Exactly solvable pieces for the spin-3/2 Heisenberg model on the square-octagon lattice, J = (1, 1/3)

Spins 3/2 sit on the infinite square-octagon lattice (4.8²). Its 2D cell has four sites (A1 to A4), and A4(0,−1) is A4 shifted by (0,−1) cells. Each cell's six bonds form two symmetry classes:
class 1, J₁ = 1: A1–A2, A1–A3, A2–A4, A3–A4 (making squares)
class 2, J₂ = 1/3: A1–A4(0,−1), A2–A3(1,0) (making dimers)
H = Σ J Sᵢ·Sⱼ counts each bond once, with ħ = 1. Bound the ground-state energy per site, e.

Decimal bounds are rounded outwards (lower ones down, upper ones up). Gaps and percentages come from the printed numbers.

Let cₖ be the mean of ⟨S·S⟩ over class k. The classes have 1 and 1/2 bonds per site, so e = c₁ + (1/6)c₂. An operator inequality on a small piece, averaged over its symmetry copies, constrains c₁ and c₂ in any state. Minimizing e under such constraints gives a lower bound. A piece's sites are numbered as listed, and a sum of spins shares its letter with its quantum number.

Single bonds allow −15/4 ≤ c₁, c₂ ≤ 9/4, so e ≥ −35/8, with the optimum c = (−15/4, −15/4).

Stars.
(a) On the two-arm star {A1, A2, A3}, K = S₂+S₃ and T = S₁+K give S₁·K = (1/2)T(T+1) − (1/2)K(K+1) − 15/8, with minimum −6 at (K, T) = (3, 3/2) (next −9/2 at (2, 1/2), then −7/2 at (3, 5/2)). Its two bonds of class 1 give 2c₁ ≥ −6, which the last optimum's −15/2 violates.
(b) On the three-arm star {A1, A2, A3, A4(0,−1)}, K = S₂+S₃+S₄ and T = S₁+K give S₁·K = (1/2)T(T+1) − (1/2)K(K+1) − 15/8, with minimum −33/4 at (K, T) = (9/2, 3) (next −27/4 at (7/2, 2), then −21/4 at (5/2, 1)). Its bonds 1–2, 1–3 (class 1) and 1–4 (class 2) give 2c₁ + c₂ ≥ −33/4, which the last optimum's −45/4 violates.
By (a) and (b), e = (1/3)(2c₁) + (1/6)(2c₁ + c₂) ≥ −2 − 11/8 = −27/8, now at c = (−3, −9/4).

Complete multipartite pieces.
(c) On the square {A1, A4, A2, A3} (opposite corners first), K = S₁+S₂, L = S₃+S₄ and T = K+L give K·L = (1/2)T(T+1) − (1/2)L(L+1) − (1/2)K(K+1), with minimum −12 at (K, L, T) = (3, 3, 0) (next −11 at (3, 3, 1)). Its four bonds of class 1 give 4c₁ ≥ −12, which the last optimum's −12 just meets.
They gain nothing, as c = (−3, −9/4) still satisfies the one inequality kept for these pieces.

Trial states give upper bounds.
Put A2 and A3 down and A1 and A4 up, reversing with each step along the first or second axis. Then 4 of 4 and 2 of 2 bonds are antiparallel, so c = (−9/4, −9/4) and e ≤ −21/8 = −2.625.
On each antiparallel bond of class 1, with i up and j down, now apply exp(−2iθ SˣᵢSʸⱼ), and write s = sin θ, u = cos θ. These gates commute, and a partner of spin S shortens a site's mean spin by u^(2S). Summing 2S over a site's partners gives m = 6. With g = uᵐ⁻¹, a gated bond's ⟨S·S⟩ is multiplied by gᵢgⱼ + s(gᵢ + gⱼ), and any other's by u^(2S) for each partner that its ends don't share:
  c₁ = −(9/4)u¹⁰ − (9/2)su⁵
  c₂ = −(9/4)u¹²
At s = 0.15, c ≈ (−2.6457, −1.9628) and e ≤ −2.9728.
Or isolate the square {A1, A4, A2, A3}, repeated in every cell. Rotation-averaged ground states make all other bonds vanish. On {A1, A4, A2, A3}, the levels are those of (c). So e ≤ (−12)/4 = −3.

Each row keeps the pieces above it, except in the last column. Gaps run from the exact fractions above to the −3 of the product of pieces, relative to its magnitude.
pieces added | inequalities kept for these pieces (the strongest for each left side) | e ≥ | gap | e ≥ from these and single bonds
single bonds | 4 | −4.3750 | 46% | −4.3750
stars | 3 | −3.3750 | 13% | −3.3750
complete multipartite pieces | 1 | −3.3750 | 13% | −3.6250
The last column also rests on:
  for complete multipartite pieces, e = (1/6)c₂ + (1/4)(4c₁) ≥ −5/8 − 3 = −29/8
Of the inequalities kept in all rows together, one isn't printed above, as no bound in the table needs it.

So −3.3750 ≤ e ≤ −3.0000. The product of pieces, with c = (−3, 0), leaves slack 0 in (a) and 9/4 in (b). Multiplied by 1/3 and 1/6, that is 0% and 100% of the gap of 3/8. With e ≤ −3, the inequalities above force −3.000 ≤ c₁ ≤ −2.437; −3.375 ≤ c₂ ≤ 0.000. Separable pairs have c₁ ≥ −9/4, so there are entangled bonds in class 1.

Varying J₂ alone needs no new inequality. The bound is then a broken line:
J₂ | optimal c | e ≥
0 to 1 | (−3, −9/4) | −3 − (9/8)J₂
1 to 2 | (−9/4, −15/4) | −9/4 − (15/8)J₂